Making a bootstrap see the offset charge of a Cooper-pair box with Josephson energy −2 cos φ + 0.5 cos 3φ

An island has H = 4(n − g)² + V in units of e²/2C, with V = −2 cos φ + 0.5 cos 3φ and offset charge g = 0.1. The phase has period 2π, and n = −i d/dφ counts Cooper pairs, with no cut-off. Bound the ground energy E₀.

Bounds, including those on ε and the shift, are rounded outwards (lower ones down, upper ones up). Gaps and percentages come from the printed numbers.

The charging energy is 4n² − 0.8n + 0.04. With u = exp(iφ), n − g has the same commutators as n, so squares alone can't prove more than the ground energy at g = 0. But charges are integers, which makes P = n(n − 1) nonnegative.

The bound that ignores the offset is min ε, where ε is the local energy of any exp F at g = 0. Take
  F = 0.34 cos φ − 0.02 cos 3φ
  ∂F = −0.34 sin φ + 0.06 sin 3φ
  ε = −0.2384 − 0.64 cos φ + 0.3128 cos 2φ − 0.22 cos 3φ − 0.0816 cos 4φ + 0.0072 cos 6φ
A sum of squares proves ε ≥ −0.87, so E₀ ≥ −0.87. With more harmonics,
  F = 0.47 cos φ − 0.03 cos 2φ − 0.01 cos 3φ
  ε = −0.4508 − 0.0144 cos φ + 0.0182 cos 2φ + 0.0272 cos 3φ − 0.0492 cos 4φ + 0.0072 cos 5φ + 0.0018 cos 6φ
Now ε ≥ −0.522, so E₀ ≥ −0.522. On the charge states −1, 0, 1, 2,
  H = [4.84, −1, 0, 0.25; −1, 0.04, −1, 0; 0, −1, 3.24, −1; 0.25, 0, −1, 14.44],
and the vector (0.19, 1, 0.28, 0.02) gives E₀ ≤ −0.4258.

Level L imposes ⟨O†O⟩ ≥ 0 on products of up to L of V's exponentials, or up to L − 1 and one charge, and ⟨O†PO⟩ ≥ 0 on products of up to L − 1. The duals are checked exactly. The gap is the distance to the best upper bound, relative to the shift E₀(g) − E₀(0) ≈ 0.0258.

L | free moments | lower bound without P | with P | gap | seconds
1 | 9 | −0.723 | −0.723 | 11 | 0.02
2 | 26 | −0.4557 | −0.4333 | 0.14 | 0.04
3 | 44 | −0.4556226 | −0.4298136 | 7.2×10⁻⁵ | 0.1
4 | 62 | −0.455622499 | −0.429811731 | 3.9×10⁻⁸ | 0.3

A trial state with |n| ≤ 30 gives E₀ ≤ −0.429811730. At g = 0, the last bound without P and a similar trial state put E₀(0) in [−0.455622499, −0.455622498], so the shift lies in [0.025810767, 0.025810769]. At level 2 the heaviest term with P is about 0.65 O†PO, with O ≈ 1 − 0.1u − 0.2u⁻¹, rounded to tenths and without any smaller terms.

kept at level 3 (selected cases) | lower bound | part of the full gain
no P | −0.45563 | 0%
only ⟨P⟩ ≥ 0 | −0.45563 | 0%
⟨O†PO⟩ with up to one exponential | −0.43327 | 86.6%
everything | −0.42982 | 100%

The last optimum without P has ⟨n⟩ = g and ⟨n(n − 1)⟩ = 0.0042, so ⟨P⟩ ≥ 0 by itself doesn't exclude it.

As the offset varies:

g | E₀, from level 3 and a trial state
0.2 | [−0.3569113, −0.3569093]
0.3 | [−0.2530258, −0.2530230]
0.4 | [−0.1527880, −0.1527847]
0.5 | [−0.1090162, −0.1090136]